Ground-state phase diagram of the Ising model on the strained kagome lattice

The infinite strained kagome lattice has sites (1,−1), (1,1) of type A and (2,0) of type B, repeated with periods (4,0) and (2,2), with metric R² = x² + 4y². Each site has a spin σ = ±1, and H = Σ J σᵢσⱼ + Σ Y σᵢσⱼσₖσₗ, counting each pair once, with couplings labelled by symmetry class. Y acts on every image of the 4-site cluster (2,0), (−1,1), (1,1), (3,1) (4/3 per site).

class | R² | example | pairs per site
1 | 4 | (−1,1) to (1,1), A–A | 2/3
2 | 5 | (1,1) to (2,0), A–B | 4/3
3 | 13 | (1,1) to (−2,0), A–B | 4/3

Bound the ground-state energy per site, E₀, for all real J₁, J₂, J₃ and Y.

With spatial averages C = ⟨σᵢσⱼ⟩ and U = ⟨σᵢσⱼσₖσₗ⟩, the energy per site is E = (2/3)J₁C₁ + (4/3)J₂C₂ + (4/3)J₃C₃ + (4/3)YU. An inequality that holds in every state of a small cluster can be averaged over all the cluster's symmetry images. That makes it a linear constraint on these moments in any configuration, periodic or not. Below, a, b, c, … are the values on a cluster's sites, in order, and brackets give the classes of their pairs.

On the triangle a (2,0), b (−1,1), c (1,1) [bc in class 1; ac in 2; ab in 3], ⟨(a+b−c)²⟩ = 3 − 2C₁ − 2C₂ + 2C₃ ≥ 1, as the sum is odd, so L₁ = 1 − C₁ − C₂ + C₃ ≥ 0.
On the sites of L₁, (a−b+c)² ≥ 1 gives L₂ = 1 − C₁ + C₂ − C₃ ≥ 0.
On the triangle a (−1,1), b (1,1), c (0,2) [ab in 1; ac, bc in 2], (a+b−c)² ≥ 1 gives L₃ = 1 + C₁ − 2C₂ ≥ 0.
On the sites of L₁, (b+c−a)² ≥ 1 gives L₄ = 1 + C₁ − C₂ − C₃ ≥ 0.
On the sites of L₁, (a+b+c)² ≥ 1 gives L₅ = 1 + C₁ + C₂ + C₃ ≥ 0.
On the sites of L₃, (a+b+c)² ≥ 1 gives L₆ = 1 + C₁ + 2C₂ ≥ 0.
On a (2,0), b (−1,1), c (1,1), d (3,1), add these lines, whose means follow the arrows:
  −bc → −C₁
  −ad → −C₂
  abcd → U
Over 2⁴ states the least sum is −1, so L₇ = 1 − C₁ − C₂ + U ≥ 0.
On the sites of L₇, add:
  −cd → −C₁
  −ab → −C₃
  abcd → U
Over 2⁴ states the least sum is −1, so L₈ = 1 − C₁ − C₃ + U ≥ 0.
On the sites of L₇, add:
  −cd → −C₁
  ab → C₃
  −abcd → −U
Over 2⁴ states the least sum is −1, so L₉ = 1 − C₁ + C₃ − U ≥ 0.
On the sites of L₇, add:
  −bc → −C₁
  ad → C₂
  −abcd → −U
Over 2⁴ states the least sum is −1, so L₁₀ = 1 − C₁ + C₂ − U ≥ 0.
On the sites of L₇, add:
  bc → C₁
  −ad → −C₂
  −abcd → −U
Over 2⁴ states the least sum is −1, so L₁₁ = 1 + C₁ − C₂ − U ≥ 0.
On the sites of L₇, add:
  cd → C₁
  −ab → −C₃
  −abcd → −U
Over 2⁴ states the least sum is −1, so L₁₂ = 1 + C₁ − C₃ − U ≥ 0.
On the sites of L₇, add:
  cd → C₁
  ab → C₃
  abcd → U
Over 2⁴ states the least sum is −1, so L₁₃ = 1 + C₁ + C₃ + U ≥ 0.
On the sites of L₇, add:
  bc → C₁
  ad → C₂
  abcd → U
Over 2⁴ states the least sum is −1, so L₁₄ = 1 + C₁ + C₂ + U ≥ 0.

These enclose a polytope with 9 vertices. As E is linear, its least value at a vertex bounds E₀ from below.

vertex | k with Lₖ = 0 | C₁ | C₂ | C₃ | U | E
I | 1, 2, 3, 4, 7, 8, 9, 10, 11, 12 | 1 | 1 | 1 | 1 | (2J₁ + 4J₂ + 4J₃ + 4Y)/3
II | 1, 2, 5, 6, 7, 8, 9, 10, 13, 14 | 1 | −1 | −1 | −1 | (2J₁ − 4J₂ − 4J₃ − 4Y)/3
III | 3, 4, 5, 6, 11, 12, 13, 14 | −1 | 0 | 0 | 0 | −2J₁/3
IV | 1, 3, 7, 13 | 0 | 1/2 | −1/2 | −1/2 | (2J₂ − 2J₃ − 2Y)/3
V | 2, 6, 10, 12 | 0 | −1/2 | 1/2 | 1/2 | (2J₃ + 2Y − 2J₂)/3
VI | 3, 4, 7, 8, 13, 14 | −1/3 | 1/3 | 1/3 | −1 | (4J₂ + 4J₃ − 2J₁ − 12Y)/9
VII | 1, 3, 5, 9, 11, 13 | −1/3 | 1/3 | −1 | 1/3 | (4J₂ + 4Y − 2J₁ − 12J₃)/9
VIII | 2, 4, 6, 8, 12, 14 | −1/3 | −1/3 | 1 | −1/3 | (12J₃ − 2J₁ − 4J₂ − 4Y)/9
IX | 5, 6, 9, 10, 11, 12 | −1/3 | −1/3 | −1/3 | 1 | (12Y − 2J₁ − 4J₂ − 4J₃)/9

Periodic structures realize these:
I: σ = +1 everywhere.
II: σ = +1 on type A and σ = −1 on type B.
III: σ = −1 only where x − y ≡ 0 mod 4 (3-site cell).
IV: σ = −1 only where x − y ≡ 0, 2 mod 8 (6-site cell).
V: σ = −1 only where 3x + y ≡ 0, 2 mod 8 (6-site cell).
VI: σ = −1 only where x ≡ 1 mod 6 (9-site cell).
VII: σ = −1 only where x ≡ 0, 1, 2 mod 6 (9-site cell).
VIII: σ = +1 only where x ≡ 0 mod 3 (9-site cell).
IX: σ = −1 only where x ≡ 1, 3 mod 6 (9-site cell).

As all 9 are realized, the bound is always exact. A realized vertex is a ground state wherever no adjacent vertex (in brackets) is lower, for example:
VII: J₁ + J₂ + 3J₃ + Y ≥ 0 (I), J₁ ≥ 2J₂ + 2Y (II), 3J₃ ≥ J₁ + J₂ + Y (III), J₁ + J₂ + 3J₃ ≥ 5Y (IV), J₃ + Y ≥ J₂ (IX).
VIII: J₁ + 2J₂ + 2Y ≥ 0 (I), J₁ ≥ J₂ + 3J₃ + Y (II), J₂ + Y ≥ J₁ + 3J₃ (III), J₁ + 5Y ≥ J₂ + 3J₃ (V), J₂ ≥ J₃ + Y (VI).
IX: J₁ + 2J₂ + 2J₃ ≥ 0 (I), J₁ ≥ J₂ + J₃ + 3Y (II), J₂ + J₃ ≥ J₁ + 3Y (III), J₁ + 5J₃ ≥ J₂ + 3Y (V), J₂ ≥ J₃ + Y (VII).

The last table starts from the box in which each moment has its own range, and admits the Lₖ by cluster size. It counts the region's vertices and those that a structure realizes. The searches whose results were kept took 0.6 s.

inequalities | vertices | realized | relative volume
none | 16 | 2 | 10.8
up to 3 sites | 10 | 2 | 2.40
up to 4 sites | 9 | 9 | 1.00